Testing whether energies add for a particle on the 3-sphere

A particle on the unit 3-sphere has H = −∇² + V with V = −cos²θ + 6 cos⁴θ (ħ²/2m = 1), where θ is the angle from a pole. E₀ is its lowest energy. The ground state has no node, so work among functions of θ alone. Here ∇²ψ = ψ″ + 2ψ′ cot θ, with weight sin²θ. With c = cos θ ∈ [−1, 1], V = 6c⁴ − c². Let e₁ and e₂ be the corresponding energies with V replaced by V₁ = −c² and by V₂ = 6c⁴. Prove or refute the claim E₀ ≥ e₁ + e₂.

Bounds are rounded outwards (lower ones down, upper ones up). Percentages and bounds on e₁ + e₂ come from the rounded numbers as printed.

Adding the two Hamiltonians counts the kinetic energy twice, so the claim is not automatic. For real W(θ), integrating ‖ψ′ + Wψ‖² by parts gives H = A†A + U, with A = d/dθ + W and U = V + div W − W², where div W = W′ + 2W cot θ. As A†A ≥ 0, H ≥ inf U, and a number lies under U if the difference can be written with no negative term.

For V₁. Take ψ = 1 + c²/4, so that ψ′ = −(c/2) sin θ. Averaging over the normalized measure, ⟨cⁿ⁺²⟩/⟨cⁿ⟩ = (n + 1)/(n + 4) and odd moments vanish, so ⟨c²⟩ = 1/4, ⟨c⁴⟩ = 1/8 and ⟨c⁶⟩ = 5/64. Then
  norm = ⟨c⁴/16 + c²/2 + 1⟩ = 1/128 + 1/8 + 1 = 145/128
  kinetic = ⟨−c⁴/4 + c²/4⟩ = −1/32 + 1/16 = 1/32
  potential = ⟨−c⁶/16 − c⁴/2 − c²⟩ = −5/1024 − 1/16 − 1/4 = −325/1024
and e₁ ≤ (1/32 − 325/1024)/(145/128) = −293/1160 < −0.252.

For V₂. Take ψ = 1 − 2c²/5, so that ψ′ = (4c/5) sin θ. Averaging over the normalized measure, ⟨cⁿ⁺²⟩/⟨cⁿ⟩ = (n + 1)/(n + 4) and odd moments vanish, so ⟨c²⟩ = 1/4, ⟨c⁴⟩ = 1/8, ⟨c⁶⟩ = 5/64 and ⟨c⁸⟩ = 7/128. Then
  norm = ⟨4c⁴/25 − 4c²/5 + 1⟩ = 1/50 − 1/5 + 1 = 41/50
  kinetic = ⟨−16c⁴/25 + 16c²/25⟩ = −2/25 + 4/25 = 2/25
  potential = ⟨24c⁸/25 − 24c⁶/5 + 6c⁴⟩ = 21/400 − 3/8 + 3/4 = 171/400
and e₂ ≤ (2/25 + 171/400)/(41/50) = 203/328 < 0.619.

For V. With W = (bc³ + ac) sin θ, U = b²c⁸ + (2ab − b²)c⁶ + (a² − 2ab + 6b + 6)c⁴ + (−a² + 4a − 3b − 1)c² − a, and inf U is largest near a = −0.401 and b = −0.963. For W = (−c³ − 2c/5) sin θ,
  div W = −6c⁴ + 7c²/5 + 2/5 and W² = −c⁸ + c⁶/5 + 16c⁴/25 + 4c²/25
  U = c⁸ − c⁶/5 − 16c⁴/25 + 6c²/25 + 2/5
  U − 191/500 = c⁸ − c⁶/5 − 16c⁴/25 + 6c²/25 + 9/500 = c²(c² − 3/5)²(c² + 1) + (1/5)(c² − 3/10)² ≥ 0
so E₀ ≥ 191/500 = 0.382.

So e₁ + e₂ ≤ 0.367 < 0.382 ≤ E₀, and the claim is true here. Numerically (uncertified) e₁ ≈ −0.2581, e₂ ≈ 0.6170 and E₀ ≈ 0.4153, so the sum is off by 12% of the zero-point energy (0.457).